Using the spin of an open shell in a 2-RDM bound: 6 electrons in 6 orbitals of the triplet [C]=CF

The triplet C₂HF (SMILES [C]=CF, with its heavy atoms numbered from the left). It lies in the xy plane. Bond lengths in Å: C1–C2 1.28. We keep 6 electrons in 6 atom-centred combinations of ROHF/def2-SVP orbitals of the triplet, and freeze the other 16. They are 1 = sp(C1→C2), 2 = sp(C2→C1), 3 = sp(C1), 4 = pz(C1), 5 = pz(C2), 6 = p(C1).

H = Σ h_pq E_pq + ½ Σ (pq|rs)(E_pq E_rs − δ_qr E_ps), where E_pq = a_p†a_q + b_p†b_q, and a and b annihilate up and down electrons. Our bounds are for this finite model, defined by these rounded integrals, with h_pq = h_qp, (pq|rs) = (qp|rs) = (rs|pq) and all others zero. Repulsion integrals under 3 were replaced by their mean field. All energies are in millihartree.
h11 = −3092, h22 = −2787, h33 = −2753, h44 = −2799, h55 = −2307, h66 = −2704, h12 = −749, h13 = −90, h16 = −20, h23 = 14, h26 = 3, h36 = −6, h45 = −128
(11|11) = 850, (11|22) = 579, (11|33) = 526, (11|44) = 637, (11|55) = 421, (11|66) = 590, (22|22) = 857, (22|33) = 358, (22|44) = 430, (22|55) = 627, (22|66) = 437, (33|33) = 619, (33|44) = 549, (33|55) = 284, (33|66) = 493, (44|44) = 628, (44|55) = 344, (44|66) = 514, (55|55) = 604, (55|66) = 348, (66|66) = 527
(12|12) = 19, (13|13) = 21, (14|14) = 80, (15|15) = 4, (16|16) = 74, (23|23) = 25, (24|24) = 4, (25|25) = 81, (26|26) = 15, (34|34) = 84, (35|35) = 4, (36|36) = 67, (45|45) = 7, (46|46) = 28, (56|56) = 4
(11|12) = 35, (11|13) = 14, (11|16) = 13, (11|23) = −21, (11|26) = −3, (22|12) = 34, (22|13) = 12, (22|16) = 4, (22|23) = −91, (22|36) = 4, (33|12) = −12, (33|13) = −25, (33|16) = 11, (33|23) = 42, (33|26) = −4, (33|45) = −19, (44|12) = 8, (44|13) = 16, (44|16) = 10, (44|23) = 9, (44|26) = −4, (44|45) = −9, (55|12) = 8, (55|13) = 15, (55|23) = −61, (55|36) = 4, (55|45) = −7, (66|12) = 11, (66|13) = 16, (66|16) = 10, (66|26) = −3, (66|45) = −6
(12|13) = 3, (12|23) = −9, (12|45) = 8, (13|23) = −11, (13|36) = 3, (14|15) = 11, (14|24) = 7, (14|25) = 27, (14|34) = 48, (14|35) = −6, (15|24) = 4, (15|25) = 7, (15|34) = 6, (16|26) = 14, (16|36) = 41, (23|45) = −3, (24|25) = 10, (24|34) = 8, (25|34) = 12, (25|35) = −13, (25|56) = −6, (26|36) = 9, (34|35) = −11

How cheaply can we narrow the window on the energy E of the lowest triplet, and how much comes from its spin alone? The variational 2-RDM (two-electron reduced density matrix) lower bound, or bootstrap, is a semidefinite program. Its unknowns are the one- and two-body moments (expectation values), and it minimizes ⟨H⟩ under conditions that the true state meets. The moments that it finds, the minimizer, need not be those of any state. They can be taken real, and averaged over spin rotations and the changes of orbitals' signs that leave H unchanged. For an open shell, averaging over rotations makes the program smaller but the bound weaker. We start with the sum rules ⟨N⟩ = 6, ⟨E_pq N⟩ = 6⟨E_pq⟩ and ⟨S²⟩ = 2, and with ⟨O†O⟩ ≥ 0 for every O that removes two electrons (the P condition), adds two (Q) or moves one (G). Our plan from the start is to take the state with Sz = S in place of the average over rotations. In the first step we compare that with some cheap conditions, and then we set a target for the gap. At each later step we try further conditions, going on to larger ones, up to a limit, if none gains much. We shortlist them by their results, and from that list keep the cheapest that meets the target, or else the cheapest that gains at least nine tenths as much as the best.

For orbital 1, say, α1 = a1†a1, β1 = b1†b1, α1′ = 1 − α1, n1 = E11, q1 = n1 − 1, S1 is its spin, and s1 projects on single occupation. A configuration lists the number of electrons in each orbital. The upper bound comes from a trial state, here the lowest triplet eigenvector, at −11118.38. Its main configurations, with their weights rounded down, are 111111 36.0%, 201111 14.8%, 021111 14.5%, 111201 10.7%, 021201 6.3%, 111021 5.7%. Numbers are computed in floating point unless they are called proved. Proved bounds are rounded outwards. Unproved energies and gains can be off by 1 in their last digit, as we round them so that they add up. Working uses the printed numbers, an expectation value given without working uses the unrounded moments, and a 0 may be a small number rounded.

Step 1. P, Q and G give −11141.43, which leaves a gap of 23.05. We show a few of the moments, rounded, in units of 10⁻³. We mostly pick ones that differ a lot from the trial state's, or that a test below depends on.
moment | meaning | trial state | minimizer
q3 | excess electrons in sp(C1) | 32 | 262
s3 | sp(C1) singly occupied | 965 | 714
s6 | p(C1) singly occupied | 1000 | 911
S3·S5 | spin correlation of sp(C1) and pz(C2) | −114 | −56
S4·S6 | spin correlation of pz(C1) and p(C1) | 84 | 97
S5·S6 | spin correlation of pz(C2) and p(C1) | −93 | −7
E43² | a pair from sp(C1) to pz(C1) | −2 | −60
Against the trial state, the minimizer changes the terms of H that move no electrons by −45.1. Among the others, it saves most on moving a pair from sp(C1) to pz(C1) (−4.9), then an electron from sp(C1→C2) to sp(C1) (−2.3), then two electrons from sp(C1→C2) and sp(C1) to pz(C1) (−2.0).

In this step we search separately for inequalities that involve the total spin, and reserve up to two numbered tests for them, even if other kinds of test promise more. To find the other numbered tests, we scan thousands of simple inequalities at the minimizer, and pick a few that it breaks, favouring short ones with a large estimated gain.

(1) Let T = S4 + S5, the spin of pz(C1) and pz(C2), and R = S − T. They must couple to spin 1, so T·S = ½(S² + T² − R²) is 0 if T² = 0, and otherwise has these ranges: T² = ¾, −½ to 1; T² = 2, −1 to 2. So 4 T² − 3 T·S ≥ 0.
⟨T²⟩ = ⟨¾ s4 + ¾ s5 + 2 S4·S5⟩ = ¾(688) + ¾(727) + 2(−451) ≈ 159
⟨T·R⟩ = ⟨S1·S4 + S2·S4 + S3·S4 + S4·S6 + S1·S5 + S2·S5 + S3·S5 + S5·S6⟩ = 34 + (−40) + 88 + 97 + (−35) + 36 + (−56) + (−7) = 117
With T·S = T² + T·R, ⟨4 T² − 3 T·S⟩ = ⟨T² − 3 T·R⟩ = 159 − 3(117) = −192, which is impossible. The trial state gives 160. Mixing in 192/352 ≈ 55% of the trial state would repair it, so alone it can close at most that much of the gap.

(2) While p(C1) holds one electron, the other orbitals have spin ½ or 3/2, to make 1 in all. Then S6·S = ½(S² + S6² − (S − S6)²) is 1 or −½. So S6·S ≤ s6.
⟨S6·S⟩ = ⟨¾ s6 + S1·S6 + S2·S6 + S3·S6 + S4·S6 + S5·S6⟩ = ¾(911) + 43 + (−39) + 181 + 97 + (−7) ≈ 958
⟨s6 − S6·S⟩ = 911 − 958 = −47, which is impossible. The trial state gives 11.7. So alone it can close at most 47/58.7 ≈ 80% of the gap.

Erdahl's T2 condition is ⟨O†O + OO†⟩ ≥ 0 for any sum O of products of a creator followed by two annihilators. The three-body terms cancel.
(3) This tests the spins and occupations of pz(C1), pz(C2) and p(C1) with the T2 operators u = a6†a4a5, v = b6†b4a5 and w = b6†a4b5, writing (u,v) for ⟨u†v + vu†⟩.
(u,u) = ⟨α4α5α6′ + α4′α5′α6⟩ = ⟨α6 + α4α5 − α4α6 − α5α6⟩ = 457 + 6 − 253 − 198 = 12
(v,v) = ⟨β4α5β6′ + β4′α5′β6⟩ = ⟨β6 + β4α5 − β4β6 − α5β6⟩ = 457 + 307 − 253 − 202 = 309
(w,w) = ⟨α4β5β6′ + α4′β5′β6⟩ = ⟨β6 + α4β5 − α4β6 − β5β6⟩ = 457 + 307 − 188 − 198 = 378
(u,v) = ⟨a4†b6†b4a6⟩ = −65
(u,w) = ⟨a5†b6†b5a6⟩ = 4
(v,w) = ⟨−a4†b5†b4a5⟩ = −301
For O = 5u + 3v + 2w, (O,O) = 25(12) + 9(309) + 4(378) + 30(−65) + 20(4) + 12(−301) = −889, which is impossible. The trial state gives 77.

T1 is like T2, but for products of three annihilators. Braces limit O to some orbitals. Three sets in braces give the orbitals for each of O's three factors. Doublet or quartet limits O to that spin. We can ask that a few orbitals have a positive reduced density matrix, with only the electron numbers and spins that the other orbitals can complete. Its higher moments are new unknowns, shared with any other condition on those orbitals.
A condition's cost is its number of Lagrange multipliers: one for an equation or inequality, and r(r + 1)/2 for each spin block with r rows, which makes 2034 for P, Q and G. Its least eigenvalue is that of its matrix at the current minimizer, in the moments' units, with a row for each distinct product of operators. Its gain is the rise in the bound when we add it and solve again. A density matrix has a row for each allowed state. Higher moments are chosen to make the least eigenvalue as large as possible, even where kept conditions share them.
Instead of averaging over rotations, we can take the member |ψ⟩ of the multiplet with Sz = S. Its up and down moments are then separate unknowns, the sum rules say that N↑ − 4, N↓ − 2 and S₊ = Σ a_p†b_p annihilate it, and each block has one change in Sz instead of one spin.
To search for good orbitals for a type of condition, we estimate the gains of many choices, solve with up to three of the most promising, and list the best. Other candidates may just take the orbitals of a numbered test. In all we solve with 16 conditions, and list 10.
condition | cost | least eigenvalue | gain
(1) alone | 1 | – | 1.46
(2) alone | 1 | – | 1.68
(2) for every choice of orbitals | 6 | – | 2.22
(1) for every choice of orbitals | 15 | – | 1.46
density matrix of {4,5,6} | 103 | −3.5 | 6.10
(3) for every choice of orbitals | 120 | – | 1.28
T1 on {5,6}{3,4,5}{3,4,6} | 181 | −30 | 6.75
quartet T2 on {1,2,3,4} | 300 | −3.9 | 1.61
T2 on {6}†{1,3,4,5}{2,3,4,5} | 331 | −32 | 5.27
P, Q and G for Sz = S | 5772 | – | 19.74
Taking Sz = S gains most in this table, but we put a low cap on the others' cost. Adding all of T1 instead would gain 17.79 at a cost of 2695. As planned, we take Sz = S from now on, and the gap falls to 3.31. We set a target of 0.5.

Step 2. The unit is now 10⁻⁵.
moment | meaning | trial state | minimizer
s3 | sp(C1) singly occupied | 96471 | 92403
q3q6 | excess electrons in sp(C1) times excess electrons in p(C1) | −1 | −160
α3 − β3 | spin density of sp(C1) | 94455 | 90149
α5 − β5 | spin density of pz(C2) | −17684 | −14430
S1·S6 | spin correlation of sp(C1→C2) and p(C1) | 2643 | 3262

The negative eigenvalues of the whole T1 matrix, over spin orbitals, add up to −4812 in those units, with most weight on products of the orbitals 124 (10%), 125 (7%), 126 (6%) and 155 (5%). Those of T2 add up to −17218, led by 3†12 (3%), 5†12 (3%), 2†12 (3%) and 1†34 (2%).

(4) X = β3 + α6 + β6 − 1 takes integer values, so X(X − 1) ≥ 0.
⟨½X(X − 1)⟩ = ⟨1 − β3 − α6 − β6 + β3α6 + β3β6 + α6β6⟩ = 100000 − 8437 − 99338 − 654 + 8314 + 15 + 30 = −70, which is impossible. The trial state gives 25.6.

(5) This tests the amplitude for moving an electron from sp(C1→C2) to sp(C2→C1) with the T1 operators u = a1a2b6, v = b1a2a6 and w = a2b2a6.
(u,u) = ⟨α1α2β6 + α1′α2′β6′⟩ = ⟨1 − α1 − α2 − β6 + α1α2 + α1β6 + α2β6⟩ = 66
(v,v) = ⟨β1α2α6 + β1′α2′α6′⟩ = ⟨1 − β1 − α2 − α6 + β1α2 + β1α6 + α2α6⟩ = 25138
(w,w) = ⟨α2β2α6 + α2′β2′α6′⟩ = ⟨1 − α2 − β2 − α6 + α2β2 + α2α6 + β2α6⟩ = 22391
(u,v) = ⟨−a1†b6†b1a6⟩ = 2104
(u,w) = ⟨a6†b2†b6a1⟩ = −1777
(v,w) = ⟨b2†b1 − b2†b1α2 − b2†b1α6⟩ = −23389
For O = 14u − 3v − 2w, (O,O) = 196(66) + 9(25138) + 4(22391) − 84(2104) − 56(−1777) + 12(−23389) = −29150, which is impossible. The trial state gives 7314. So alone it can close at most 29150/36464 ≈ 80% of the gap.

T2′ extends T2 by letting each of its two squares add its own single annihilators, on any of the same orbitals, to O. Spin-resolved P, Q and G count only the part of O|ψ⟩ whose spin equals its Sz = M ≥ 0. With O′ = [S₊, O] and O″ = [S₊, O′], its squared norm is ⟨O†O⟩ − ⟨O′†O′⟩/(2M + 2) + ⟨O″†O″⟩/(2(2M + 2)(2M + 3)).
We solve with 29 conditions, and list 12. From a long list like this one we also drop some at random, but never the best of all.
condition | cost | least eigenvalue | gain
(5) alone | 1 | – | 0.11
density matrix of {3,6} | 26 | – | 0.03
(4) for every choice of orbitals | 30 | – | 0.02
density matrix of {1,2,5} | 205 | – | 0.56
T2′ on {1,6} | 216 | −13 | 0.01
T1 on {1,2,4,5} | 620 | −195 | 0.45
spin-resolved Q | 906 | −28 | 0.04
spin-resolved P | 906 | −27 | 0.02
T2 on {1,2,3}†{3,5}{3,4,5} | 1212 | −211 | 0.31
T2 on {2,4,5,6}†{1,2,5}{1,2,5} | 2508 | −126 | 0.21
T1 on {1,2,3,4,5} | 2660 | −281 | 1.84
spin-resolved G | 3960 | −88 | 0.45
We keep T1 on {1,2,3,4,5}, and the gap falls to 1.47.

Step 3. The unit is now 10⁻⁴.
moment | meaning | trial state | minimizer
q3 | excess electrons in sp(C1) | 315 | 393
s3 | sp(C1) singly occupied | 9647 | 9565
α3 − β3 | spin density of sp(C1) | 9445 | 9356
α5 − β5 | spin density of pz(C2) | −1768 | −1700
E61 | an electron from sp(C1→C2) to p(C1) | −189 | −327

The negative eigenvalues of T1 add up to −202, led by 126 (9%), 125 (8%), 124 (7%) and 156 (6%). Those of T2 add up to −798, led by 5†12 (3%), 6†12 (3%), 4†12 (3%) and 2†12 (2%).

The Brillouin conditions are ⟨[H, E_pq]⟩ = 0, which holds in any eigenstate.
We solve with 15 conditions, and list 10.
condition | cost | least eigenvalue | gain
Brillouin conditions | 15 | – | 0.17
density matrix of {1,2,6} | 205 | – | 0.19
spin-resolved Q | 906 | −1.6 | 0.03
spin-resolved P | 906 | −1.7 | 0.02
T2 on {1,2,6} | 1422 | −8.8 | 0.12
T2′ on {1,2,4,6}†{6}{1,4,5} | 2318 | −4.5 | 0.04
T1 on {1,2,4,5,6} | 2660 | −10 | 0.25
spin-resolved G | 3960 | −6.3 | 0.17
T2 on {1,2,6}†{2,6}{1,2,3,4,5} | 7896 | −8.7 | 0.17
all of T1 | 8610 | −13 | 0.87
We keep all of T1, and the gap falls to 0.60.

Step 4.
moment | meaning | trial state | minimizer
q3 | excess electrons in sp(C1) | 315 | 375
s3 | sp(C1) singly occupied | 9647 | 9583
α3 − β3 | spin density of sp(C1) | 9445 | 9378
α5 − β5 | spin density of pz(C2) | −1768 | −1713
E31 | an electron from sp(C1→C2) to sp(C1) | 956 | 958
Against the trial state, the minimizer changes the terms of H that move no electrons by −1.80. Among the others, it saves most on moving an electron from sp(C1→C2) to sp(C1) (−0.20), then two electrons from sp(C1→C2) and sp(C1) to pz(C1) (−0.15), then a pair from sp(C1) to pz(C1) (−0.13).

The whole T1 matrix has hardly any negative part. The negative eigenvalues of T2 add up to −118, led by 5†45 (4%), 1†34 (3%), 4†45 (3%) and 5†24 (3%).

We solve with 13 conditions, and list 10.
condition | cost | least eigenvalue | gain
density matrix of {1,2,3} | 205 | – | 0.00
T1 on {1,2,3,4} | 620 | 1.0 | 0.00
density matrices of {1,2,3}, {1,2,4}, {1,2,5} and {1,2,6} | 820 | – | 0.02
spin-resolved Q | 906 | −0.21 | 0.01
spin-resolved P | 906 | −0.22 | 0.00
T2 on {1,2,3} | 1422 | 3.7 | 0.00
T1 on {1,2,4,5,6} | 2660 | 0.05 | 0.00
spin-resolved G | 3960 | −0.87 | 0.03
T2 on {1,2,4,5}†{1,4,5}{1,2,3,4,5} | 15852 | −4.0 | 0.04
T2 on {1,2,3,4,5,6}†{1,2,3,4,5}{1,2,3,4,5} | 47970 | −7.3 | 0.25
The last addition has cut the gain of T1 on {1,2,4,5,6} from 0.25 to 0.00. We keep T2 on {1,2,3,4,5,6}†{1,2,3,4,5}{1,2,3,4,5}, and the gap falls to 0.35.

That meets the target. All three spin-resolved conditions, in place of our additions, would leave 2.83. Leaving out each addition in turn would lose 0.00, 0.15 and 0.25. For comparison, P, Q and G for Sz = S would leave 0.60 with all of T1 at a cost of 8610, or 0.05 with all of T2′ at a cost of 109632.

For the conditions that we kept, the Lagrange multipliers write H as a constant plus terms with nonnegative expectation values (a sum-of-squares certificate, too long to print). Rounding them and the trial state, checking in exact arithmetic and rounding the result outwards proves −11118.73 ≤ E ≤ −11118.37.
Evaluating the certificate in the trial state shows where the remaining gap is, rounded so as to add up: 0.01 in P, 0.01 in Q, 0.15 in G, 0.05 in all of T1 and 0.13 in T2 on {1,2,3,4,5,6}†{1,2,3,4,5}{1,2,3,4,5}. The other condition has under 0.01.